Sharing out the kinetic energy in Li₃H₃¹¹⁺ as a trigonal antiprism

Nuclei 1–3 (charge 1) are at height z = 0.3, 0.36 from the z axis, at azimuths 0°, 120° and 240°; nuclei 4–6 (charge 3) are at height z = −0.3, 0.36 from the z axis, at azimuths 60°, 180° and 300°. They are held fixed. An electron in ℝ³, at distances r₁, …, r₆ from them, has H = −½Δ − 1/r₁ − 1/r₂ − 1/r₃ − 3/r₄ − 3/r₅ − 3/r₆ in atomic units. How well do fragments of fewer than 6 nuclei bound its ground energy E from below?

Bounds are rounded outwards (lower ones down, upper ones up). Gaps, and the percentages of them closed, come from the printed bounds.

The point group C₃v makes the sites within {1–3} and {4–6} equivalent. The distances are
site | to 1 | to 2 | to 3 | to 4 | to 5 | to 6
1 | 0 | 0.624 | 0.624 | 0.6997 | 0.937 | 0.6997
4 | 0.6997 | 0.6997 | 0.937 | 0 | 0.624 | 0.624

If H is an average of Hamiltonians with charges on fewer sites, E is at least the average of their ground energies, since H's ground state is a trial state for each of these fragments. If each fragment's weight is shared among its images under C₃v, it's enough to match the total charges 3 on {1–3} and 9 on {4–6}. Single atoms do best with charge 12 each and the weights 1/4 and 3/4, which gives E ≥ −72. For more sites, a search with linear programs picks weights, and charges in steps of 0.5. Pairs are certified in spheroidal coordinates, larger fragments by Birman–Schwinger.

With nearest-neighbour pairs:
−½Δ − 6/r₁ − 6/r₂ (sites 0.624 apart) ≥ −29.55, weight 1/4
−½Δ − 6/r₄ − 6/r₅ (sites 0.624 apart) ≥ −29.55, weight 3/4
The charges add up: (1/4)(12) = 3 on {1–3}; (3/4)(12) = 9 on {4–6}. So E ≥ −(1/4)(29.55) − (3/4)(29.55) ≥ −29.55.

With all pairs:
−½Δ − 6/r₁ − 6/r₅ (sites 0.937 apart) ≥ −24.97, weight 1/2
−½Δ − 6/r₄ − 6/r₅ (sites 0.624 apart) ≥ −29.55, weight 1/2
The charges add up: (1/2)(6) = 3 on {1–3}; (1/2)(6) + (1/2)(12) = 9 on {4–6}. So E ≥ −(1/2)(24.97) − (1/2)(29.55) ≥ −27.26.

With triples:
−½Δ − 4/r₁ − 3.5/r₄ − 4/r₅ (sites 0.6997, 0.937, 0.624 apart) ≥ −20.16, weight 6/17
−½Δ − 4.5/r₁ − 3.5/r₄ − 4.5/r₅ ≥ −22.50, weight 6/17
−½Δ − 4/r₄ − 4/r₅ − 4/r₆ (sites 0.624, 0.624, 0.624 apart) ≥ −23.91, weight 5/17
The charges add up: (6/17)(4) + (6/17)(4.5) = 3 on {1–3}; (6/17)(7.5) + (6/17)(8) + (5/17)(12) = 9 on {4–6}. So E ≥ −(6/17)(20.16) − (6/17)(22.50) − (5/17)(23.91) ≥ −22.09.

With quadruples:
−½Δ − 3/r₁ − 2.5/r₄ − 3/r₅ − 2.5/r₆ (sites 0.6997, 0.937, 0.6997, 0.624, 0.624, 0.624 apart) ≥ −18.20, weight 1/3
−½Δ − 3/r₁ − 3/r₄ − 3.5/r₅ − 3/r₆ ≥ −21.78, weight 2/3
The charges add up: (1/3)(3) + (2/3)(3) = 3 on {1–3}; (1/3)(8) + (2/3)(9.5) = 9 on {4–6}. So E ≥ −(1/3)(18.20) − (2/3)(21.78) ≥ −20.59.

All 6 nuclei together, with 14 Sturmian shells each, give −20.386 ≤ E ≤ −20.369 in 1.8 s. Gaps are measured from −20.369.
fragments | site sets tried | lower | gap/(−E) | previous gap closed | added time
atoms | 2 | −72 | 253% | – | –
nearest-neighbour pairs | 2 | −29.55 | 45% | 82% | 70 ms
all pairs | 4 | −27.26 | 34% | 25% | 0.2 s
triples | 6 | −22.09 | 8.4% | 75% | 8.9 s
quadruples | 4 | −20.59 | 1.1% | 87% | 21 s

By weight, the chosen pairs are 0.781 apart, against 0.717 over all 15 pairs. Searching again without one pair and its equivalents takes −27.26 to −43.71 for {4,5} and −28.80 for {1,5}. The pair bound lets each fragment choose its own state, with these uncertified moments:
state | ⟨−½Δ⟩ | ⟨1/r⟩ at 1–3 | ⟨1/r⟩ at 4–6
{1,5}, charges 6, 6 | 16.3 | 3.44 | 3.44
{4,5}, charges 6, 6 | 15.9 | – | 3.79
all 6 | 6.2 | 1.49 | 2.46
On average they pay 16.1 of kinetic energy for 43.4 of attraction, where the real state pays 6.2 for 26.6.